Ising model on the checkerboard lattice, with J₁, J₂, J₂′ and J₅

The infinite checkerboard lattice consists of the integer points (x, y) with x + y odd, with metric R² = x² + y². Only symmetries that also keep the grid of points with x and y both even count. Each site has a spin σ = ±1, and H = Σ J σᵢσⱼ, counting each pair once, with couplings labelled by symmetry class.

class | R² | example | pairs per site
1 | 2 | (1,0) to (0,1) | 2
2 | 4 | (−1,0) to (1,0) | 1
2′ | 4 | (0,1) to (2,1) | 1
5 | 16 | (−3,0) to (1,0) | 1

Bound the ground-state energy per site, E₀, for (J₁, J₂, J₂′, J₅) = (4, 2, 1, 2), (−3, 1, 1, 1), (4, 3, 3, −1), (−4, 1, 1, −1) and (10, 10, −11, 6).

With spatial averages C = ⟨σᵢσⱼ⟩, the energy per site is E = 2J₁C₁ + J₂C₂ + J₂′C₂′ + J₅C₅. An inequality that holds in every state of a small cluster can be averaged over all the cluster's symmetry images. That makes it a linear constraint on these moments in any configuration, periodic or not. Below, a, b, c, … are the values on a cluster's sites, in order, and brackets give the classes of their pairs. Each step adds a constraint that the last optimum violates, and minimizes E again. The steps were picked from a wider search, with the final certificate known.

For (4, 2, 1, 2), E = 8C₁ + 2C₂ + C₂′ + 2C₅. Term by term, E ≥ −13 at the moments (C₁, C₂, C₂′, C₅) = (−1, −1, −1, −1).
On the right triangle a (−1,0), b (1,0), c (0,1) [ac, bc in class 1; ab in 2], ⟨(a+b+c)²⟩ = 3 + 4C₁ + 2C₂ ≥ 1, as the sum is odd, so L₁ = 1 + 2C₁ + C₂ ≥ 0. It was −2 at the last optimum; now linear programming gives E ≥ −9 at (−1, 1, −1, −1).
On the straight row a (−1,0), b (1,0), c (3,0) [ab, bc in 2; ac in 5], (a−b+c)² ≥ 1 gives L₂ = 1 − 2C₂ + C₅ ≥ 0. It was −2; now E ≥ −7 at (−1/2, 0, −1, −1).
On (1,0), (0,1), (2,1) [ab, ac in 1; bc in 2′], (a+b+c)² ≥ 1 gives L₃ = 1 + 2C₁ + C₂′ ≥ 0. It was −1; now E ≥ −6 at (−1/2, 0, 0, −1).
The certificate is E + 6 = 3L₁ + (1/2)L₂ + L₃ + (3/2)(1 + C₅), in which no term is negative. From above, a search of periodic cells suggests σ = −1 only where 3x + y ≡ 1, 3 mod 8 (8-site cell). Per cell 12 of 16, 4 of 8, 4 of 8 and 8 of 8 pairs are antiparallel, which matches the optimum, so E₀ = −6.
Relative to the ordering energy (a uniformly random configuration’s energy minus this one’s), 6, the gap went 117%, 50%, 17%, 0, and dropping one constraint reopens it to 83% (L₁), 17% (L₂) or 17% (L₃). For general couplings the multipliers are J₁ − J₂′ on L₁, (J₁ − J₂ − J₂′)/2 on L₂, J₂′ on L₃ and (J₂ + J₂′ + 2J₅ − J₁)/2 on (1 + C₅). Varying J₅ alone, the proof holds for J₅ ≥ 1/2. Below 1/2 the structure is beaten by σ = −1 only where x ≡ 0 mod 2 (2-site cell), with moments (−1, 1, 1, 1).

For (−3, 1, 1, 1), E = −6C₁ + C₂ + C₂′ + C₅. With L₁ to L₃, E ≥ −9 at (1, −1, −1, −1).
On the sites of L₃, (b+c−a)² ≥ 1 gives L₄ = 1 − 2C₁ + C₂′ ≥ 0. It was −2; now E ≥ −7 at (1, −1, 1, −1).
On the sites of L₁, (a+b−c)² ≥ 1 gives L₅ = 1 − 2C₁ + C₂ ≥ 0. It was −2; now E ≥ −4 at (1/2, 0, 0, −1).
The certificate is E + 4 = (1/2)L₂ + L₄ + 2L₅ + (1/2)(1 + C₅). Take σ = −1 only where x − y ≡ 1, 3 mod 8 (8-site cell). Per cell 4 of 16, 4 of 8, 4 of 8 and 8 of 8 pairs are antiparallel, which matches the optimum, so E₀ = −4.
Relative to the ordering energy, 4, the gap went 125%, 75%, 0, and dropping one constraint reopens it to 25% (L₂), 25% (L₄) or 75% (L₅). As C₁ = 1/2 − (1/4)L₂ − (1/2)L₅ + (1/4)(1 + C₅), any configuration within ε of E₀ has 1/2 − (1/2)ε ≤ C₁ ≤ 1/2 + (1/2)ε.

For (4, 3, 3, −1), E = 8C₁ + 3C₂ + 3C₂′ − C₅. With L₁ to L₅, E ≥ −7 at (0, −1, −1, 1).
The certificate is E + 7 = 3L₁ + L₃ + 2(1 + C₂′) + (1 − C₅). Take σ = −1 only where x − y ≡ 1 mod 4 (4-site √2×√2 cell). Per cell 4 of 8, 4 of 4, 4 of 4 and 0 of 4 pairs are antiparallel, which matches the optimum, so E₀ = −7.
Relative to the ordering energy, 7, dropping one constraint reopens the gap to 29% (L₁) or 29% (L₃). The simpler choice of σ = −1 only where x ≡ 0 mod 2 (2-site cell) has moments (−1, 1, 1, 1), so the certificate's nonzero term is 1 + C₂′ = 2, and it lies 2·2 = 4 above the lower bound.

For (−4, 1, 1, −1), E = −8C₁ + C₂ + C₂′ − C₅. With L₁ to L₅, E ≥ −7 at (1, 1, 1, 1).
The certificate is E + 7 = L₄ + L₅ + 4(1 − C₁) + (1 − C₅). Take σ = +1 everywhere. Per cell 0 of 4, 0 of 2, 0 of 2 and 0 of 2 pairs are antiparallel, which matches the optimum, so E₀ = −7.
Relative to the ordering energy, 7, dropping one constraint reopens the gap to 29% (L₄) or 29% (L₅). For general couplings the multipliers are J₂′ on L₄, J₂ on L₅, −2J₁ − 2J₂ − 2J₂′ on (1 − C₁) and −J₅ on (1 − C₅). Varying J₅ alone, the proof holds for J₅ ≤ 0.

For (10, 10, −11, 6), E = 20C₁ + 10C₂ − 11C₂′ + 6C₅. With L₁ to L₅, E ≥ −27 at (−1/2, 0, 1, −1).
On a (2,1), b (0,1), c (−1,0), d (3,0) [bc, da in 1; ab in 2′; cd in 5], one of a = b, b ≠ c, c ≠ d, d ≠ a must fail. Their failure rates obey (1 − C₂′)/2 + 2(1 + C₁)/2 + (1 + C₅)/2 ≥ 1, or L₆ = 2 + 2C₁ − C₂′ + C₅ ≥ 0. It was −1, but (0, −1, 1, −1) still reaches −27.
On the sites of L₂, (a+b+c)² ≥ 1 gives L₇ = 1 + 2C₂ + C₅ ≥ 0. It was −2; now E ≥ −23 at (−1/3, −1/3, 1, −1/3).
On (1,0), (−2,1), (0,1) [ac in 1; bc in 2′; ab in a further class 4, with R² = 10], (a−b+c)² ≥ 1 gives 1 + C₁ − C₂′ − C₄ ≥ 0. On a (0,−1), b (−1,0), c (1,0), d (3,0), e (0,1) [ab, ac, be, ce in 1; ae, bc, cd in 2; ad, de in 4; bd in 5], ⟨(a+b+c+d+e)²⟩ = 5 + 8C₁ + 6C₂ + 2C₅ + 4C₄ ≥ 1, so 2 + 4C₁ + 3C₂ + C₅ + 2C₄ ≥ 0. Adding these two with weights 2 and 1 cancels C₄ and leaves L₈ = 4 + 6C₁ + 3C₂ − 2C₂′ + C₅ ≥ 0. It was −4/3; now E ≥ −137/7 at (−1/7, −1/7, 1, −5/7).
On a (0,−1), b (−3,0), c (−1,0), d (1,0), e (3,0), f (0,1), g (−3,2), k (−1,2), l (1,2), m (3,2), o (0,3), add these lines, whose means follow the arrows:
  7(ac + ad + ko + lo) + 2(cf + df + fk + fl) → 36C₁
  3(cd + kl) + 2(af + fo) + bc + de + gk + lm → 14C₂
  −2(bg + em) − 8(ck + dl) → −20C₂′
  2(ao + bd + ce + gl + km) → 10C₅
  2(ab + ae + go + mo) + bf + ef + fg + fm − 3(ak + al + co + do) → 0, in class 4
Over 2¹¹ states the least sum is −32, so L₉ = 16 + 18C₁ + 7C₂ − 10C₂′ + 5C₅ ≥ 0. It was −8/7; now E ≥ −167/9 at (−1/9, −1/3, 1, −1/3).
The certificate is E + 167/9 = (8/9)L₇ + (2/3)L₈ + (8/9)L₉ + (7/9)(1 − C₂′). Take σ = −1 only at (−1,0), (1,0), (0,1), (2,1), (4,1), (−1,2), (1,2), (−1,4), (1,4), with periods (6,0), (0,6) (18-site 3×3 cell). Per cell 20 of 36, 12 of 18, 0 of 18 and 12 of 18 pairs are antiparallel, which matches the optimum, so E₀ = −167/9.
Relative to the ordering energy, 167/9, the gap went 46%, 46%, 24%, 5.5%, 0, and dropping one constraint reopens it to 6.2% (L₇), 2.4% (L₈) or 5.5% (L₉). As C₅ = −1/3 + (1/3)L₇ − L₈ + (1/3)L₉ − (4/3)(1 − C₂′), any configuration within ε of E₀ has −1/3 − (12/7)ε ≤ C₅ ≤ −1/3 + (3/8)ε.

The searches whose results were kept took 0.9 s.